Choosing moments to bound the energy of a seven-site cluster with 13 bonds in the Hubbard model

The seven sites have one orbital each, and the 13 bonds are 1–2–3–4–5–6, 1–3, 1–4, 2–4, 2–5, 2–6, 2–7, 4–6 and 4–7. The Hamiltonian is H = −t Σ hᵢⱼ + U Σ nᵢ↑nᵢ↓, where hᵢⱼ = Σσ (c†ᵢσ cⱼσ + h.c.) hops along a bond. Here t = 1 and U = 4, so energies are in units of t.

E₀ is the lowest energy of this finite lattice model with seven electrons. Which of 10 families of constraints raise a lower bound on it most cheaply?

Bounds are rounded outwards (lower ones down, upper ones up), and in the table of candidates, shares between 1.5% and 2% are rounded down. Unless stated otherwise, gaps and percentages come from the printed numbers.

The one-electron levels are −4.084, −1, −0.213, 1 (three times) and 2.297, so seven free electrons leave an open shell, with one in the three orbitals at 1, at a total of −9.59. With the interaction, the best determinant found gives E₀ ≤ −3.8571, and a Lanczos vector of spin 1/2 over 1225 determinants gives E₀ ≤ −4.5838. Their difference, 0.7267, serves as the correlation energy.

A ground state chosen with total Sᶻ = ½ makes the matrix ⟨A†B⟩ positive semidefinite for A, B in any list of operators, and has ⟨A†(Σnᵢ − 7)⟩ = ⟨A†(Sᶻ − ½)⟩ = 0, so the least ⟨H⟩ under these conditions is a lower bound. The first list has 1, cᵢσ, nᵢ, nᵢ↑nᵢ↓, cᵢ↑cᵢ↓, the spins Sᵢ and their adjoints. Averaging over the 16 permutations of the sites that preserve H leaves 78 unknown moments, and the bound is −8.9786. No state has the optimal moments found. They make site 1 empty, single and double with probabilities p₀ = 0.000, p₁ = 1.000 and p₂ = 0.000, for which Cauchy–Schwarz limits √(⟨h₁₂⟩² + ⟨h₁₃⟩² + ⟨h₁₄⟩²) to √(8p₁)(√p₀ + √p₂) = 0.00, yet they have √(0.338² + 1.648² + 0.338²) = 1.72.

At site 1 the equations of motion are
  [c₁↑, H] = −c₂↑ − c₃↑ − c₄↑ + 4n₁↓c₁↑,
  [n₁↓c₁↑, H] = 4n₁↓c₁↑ − (n₁↓c₂↑ − S⁻₁c₂↓ + c†₂↓c₁↑c₁↓) − (n₁↓c₃↑ − S⁻₁c₃↓ + c†₃↓c₁↑c₁↓) − (n₁↓c₄↑ − S⁻₁c₄↓ + c†₄↓c₁↑c₁↓).
They suggest some of these 10 candidates, each taken together with adjoints, spin-rotated images and i ↔ j:
- Hubbard operators: nᵢ↓cᵢ↑ on the 7 sites
- bond hops: c†ᵢσ cⱼσ′ on the 13 bonds
- bond pairs: cᵢσ cⱼσ′ on the 13 bonds
- spin-dressed electrons: Sᶻᵢcⱼ↑ + S⁻ᵢcⱼ↓ on the 13 bonds
- charge-dressed electrons: nᵢcⱼ↑ on the 13 bonds
- pair-dressed holes: c†ⱼ↓cᵢ↑cᵢ↓ on the 13 bonds
- exchange operators: Sᵢ·Sⱼ on the 13 bonds
- spin-dressed Hubbard operators: Sᶻᵢ(nⱼ↓ − ½)cⱼ↑ + S⁻ᵢ(nⱼ↑ − ½)cⱼ↓ on the 13 bonds
- distant spin dressings: Sᶻᵢcₖ↑ + S⁻ᵢcₖ↓ on the 8 pairs i, k two bonds apart
- two-site density matrices: ρ ⪰ 0 on the 13 bonds

Each round tries every candidate left. The table gives the share of the remaining gap that it closes, and in brackets the moments that it adds. Of those that close at least 2% and a third of the round's largest share, the best per added moment is kept. A row ends when its family is kept. We stop after six rounds. Figures for sets whose bounds aren't printed use unrounded values.

candidate | round 1 | round 2 | round 3 | round 4 | round 5 | round 6
Hubbard operators | 71% (30)
bond hops | 78% (154) | 45% (142) | 36% (142) | 17% (101) | 6% (87) | 9% (87)
bond pairs | 55% (95) | 14% (83) | 5% (83) | 1% (63) | 0% (63) | 0% (63)
spin-dressed electrons | 0% (141) | 78% (146) | 69% (146)
charge-dressed electrons | 58% (129) | 23% (125) | 10% (125) | 24% (169) | 17% (199) | 23% (283)
pair-dressed holes | 35% (114) | 15% (136) | 17% (136) | 25% (177) | 22% (207) | 29% (276)
exchange operators | 0% (42) | 0% (42) | <0.1% (42) | 1.7% (30) | 1% (20) | 5% (9)
spin-dressed Hubbard operators | 0.1% (158) | 27% (146) | 30% (146) | 42% (180) | 37% (224)
distant spin dressings | 0% (69) | 10% (76) | 11% (76) | 37% (129)
two-site density matrices | 40% (20) | 29% (0)

round | added | moments | largest block | seconds for the kept set | E₀ ≥ | gap/correlation energy
1 | Hubbard operators | 108 | 8 | 0.06 | −5.8618 | 176%
2 | two-site density matrices | 108 | 8 | 0.07 | −5.4864 | 124%
3 | spin-dressed electrons | 254 | 12 | 0.2 | −4.8665 | 39%
4 | distant spin dressings | 383 | 16 | 0.5 | −4.7615 | 24%
5 | spin-dressed Hubbard operators | 607 | 22 | 1.0 | −4.6962 | 15%
6 | pair-dressed holes | 883 | 28 | 1.7 | −4.6634 | 11%

The spin-dressed electrons work together with the Hubbard operators: they raise the bound by under 0.001 in round 1, but by 0.993 in round 2. Once the Hubbard operators are in, the gain from bond hops falls from 3.435 to 0.580. Leaving one family out of the final set multiplies its gap by 18 (Hubbard operators), 1.23 (two-site density matrices), 6.4 (spin-dressed electrons), 1.45 (distant spin dressings), 1.74 (spin-dressed Hubbard operators) and 1.41 (pair-dressed holes).

Here are some uncertified moments of the optima found, beside the symmetry-averaged trial state's. Some spin correlations are left out.

moment | round 1 | round 2 | round 6 | trial state
⟨n₁⟩ | 1.012 | 0.996 | 0.950 | 0.933
⟨n₂⟩ | 0.970 | 0.980 | 1.055 | 1.071
⟨n₇⟩ | 1.015 | 1.058 | 1.090 | 1.126
⟨n₁↑n₁↓⟩ | 0.078 | 0.077 | 0.076 | 0.072
⟨n₂↑n₂↓⟩ | 0.077 | 0.093 | 0.132 | 0.140
⟨n₇↑n₇↓⟩ | 0.066 | 0.096 | 0.155 | 0.194
⟨h₁₂⟩ | 0.545 | 0.498 | 0.415 | 0.361
⟨h₁₃⟩ | 0.952 | 1.005 | 1.198 | 1.352
⟨h₂₄⟩ | 0.359 | 0.376 | 0.131 | 0.141
⟨h₂₇⟩ | 0.683 | 0.738 | 0.855 | 0.944
⟨S₁·S₂⟩ | – | – | −0.043 | −0.006
⟨S₁·S₃⟩ | – | – | −0.468 | −0.536
⟨S₂·S₄⟩ | – | – | 0.141 | 0.153
⟨S₂·S₇⟩ | – | – | −0.294 | −0.291

The mean occupations per one-electron orbital, each rounded on its own, are:

level | round 1 | round 2 | round 6 | trial state
−4.084 | 1.976 | 1.956 | 1.906 | 1.894
−1.000 | 1.795 | 1.750 | 1.708 | 1.719
−0.213 | 1.244 | 1.342 | 1.452 | 1.587
1.000 | 0.620 | 0.593 | 0.564 | 0.505
2.297 | 0.123 | 0.175 | 0.242 | 0.286

With the multipliers checked in interval arithmetic, the families kept give −4.6634 ≤ E₀ ≤ −4.5838. For other values of U, here is the bracket with the first list and Hubbard operators, and the share of it that one more family closes.

U | −8 | −2 | 1 | 2 | 8 | 16
E₀ ≤ | −29.091 | −13.743 | −7.953 | −6.567 | −2.710 | −1.458
E₀ ≥ | −30.410 | −14.121 | −8.110 | −7.150 | −4.266 | −2.668
bond hops | 26% | 52% | 77% | 64% | 41% | 44%
bond pairs | 0% | 0% | 17% | 27% | 11% | 10%
spin-dressed electrons | 17% | 33% | 86% | 85% | 79% | 85%
charge-dressed electrons | 38% | 57% | 52% | 36% | 18% | 15%
pair-dressed holes | 30% | 36% | 40% | 32% | 7% | 5%
exchange operators | 0% | 0% | 0% | 0% | 0% | 0%
spin-dressed Hubbard operators | 13% | 16% | 32% | 36% | 30% | 60%
distant spin dressings | 1% | 1% | 9% | 14% | 7% | 5%
two-site density matrices | 29% | 42% | 30% | 34% | 32% | 37%